Spectral gap of a quantum graph with eight vertices and 16 wires

The wires are AC, AH, BC, BE, BH, CD, DF, EH, FG, GH of length 1; AB, AD, BD, CH, EF, EG of length 2. The Hamiltonian is −d²/dx², with ψ continuous and outgoing slopes that add up to zero at each vertex, so λ₁ = 0. Bound the gap λ₂. How far does it rise when two vertices are merged?

Bounds are rounded outwards (lower ones down, upper ones up). Percentages and ratios come from the printed bounds.

No single cut disconnects the graph, so rearrangement compares it with a ring of the same length 22: λ₂ ≥ π²/121 ≥ 0.0815.

From above, take ψ linear on each wire, with A = −8, B = −3, C = −7, D = −4, E = 8, F = 9, G = 11, H = 1.

wire | ℓ | ∫ψ′² | ∫ψ | ∫ψ²
AB | 2 | 25/2 | −11 | 194/3
AC | 1 | 1 | −15/2 | 169/3
AD | 2 | 8 | −12 | 224/3
AH | 1 | 81 | −7/2 | 19
BC | 1 | 16 | −5 | 79/3
BD | 2 | 1/2 | −7 | 74/3
BE | 1 | 121 | 5/2 | 49/3
BH | 1 | 16 | −1 | 7/3
CD | 1 | 9 | −11/2 | 31
CH | 2 | 32 | −6 | 86/3
DF | 1 | 169 | 5/2 | 61/3
EF | 2 | 1/2 | 17 | 434/3
EG | 2 | 9/2 | 19 | 182
EH | 1 | 49 | 9/2 | 73/3
FG | 1 | 4 | 10 | 301/3
GH | 1 | 100 | 6 | 133/3
all | 22 | 624 | 3 | 860

With its mean removed, λ₂ ≤ 624/(860 − 3²/22) = 13728/18911 ≤ 0.7260.

On all such functions, ∫ψ′² − 0.72∫ψ² has the diagonal (1.56, 2.32, 2.3, 1.56, 1.56, 1.54, 1.54, 3.06) and the off-diagonals −1.12 for ℓ = 1 and −0.74 for ℓ = 2. Of its pivots 1.56, 1.97, 0.111, −58.7, 1.47, 1.49, 0.074, 2.12, one is negative, so these functions' gap exceeds 0.72. The rest of a general ψ vanishes at the vertices, adds its energy without a cross term, and costs at least π²/4. By Cauchy–Schwarz, 1/λ₂ ≤ 1/0.72 + 4/π², so λ₂ ≥ 0.5573. Dividing the wires into equal elements, the same two arguments give:

length | nodes | lower | upper | width/upper | time
1 | 14 | 0.607 | 0.648 | 6.3% | 1 ms
1/2 | 36 | 0.6136 | 0.6234 | 1.6% | 2 ms
1/4 | 80 | 0.6149 | 0.6174 | 0.40% | 4 ms
1/8 | 168 | 0.61531 | 0.61592 | 0.099% | 10 ms

On a wire of length ℓ, a solution of energy k² is fixed by its end values, which allows an exact count. The number of levels below k² is Σ⌊kℓ/π⌋ plus the number of negative Gaussian pivots of the vertex matrix with diagonal Σ cot kℓ and off-diagonals −1/sin kℓ.

Here every kℓ is below π, so only the pivots count.

k | pivots, A to H | count
0.78448 | 2.01, 2.51, 0.218, −51.9, 1.90, 1.93, 0.045, 0.015 | 1
0.78449 | 2.01, 2.51, 0.218, −52.0, 1.90, 1.93, 0.045, −0.0091 | 2

The count alone gives 0.615408 ≤ λ₂ ≤ 0.615425, and its lower bound is 7.6 times the first one.

Merging is one constraint, so the new gap lies between λ₂ and λ₃. The same count gives λ₃ ≤ 1.001, and is repeated for seven of the 28 pairs, starting where the trial ψ differs most.

merged | trial ψ at its vertices | new λ₂ ≥ | new λ₂ ≤ | change of midpoint
A with G | −8, 11 | 0.96033 | 0.96034 | +56%
C with F | −7, 9 | 0.78196 | 0.78197 | +27%
D with F | −4, 9 | 0.85006 | 0.85007 | +38%
G with H | 11, 1 | 0.72819 | 0.72820 | +18%
E with H | 8, 1 | 0.68971 | 0.68972 | +12%
B with C | −3, −7 | 0.63494 | 0.63495 | +3.2%
F with G | 9, 11 | 0.61983 | 0.61984 | +0.72%

Among these, the largest rise is 56%, for A with G.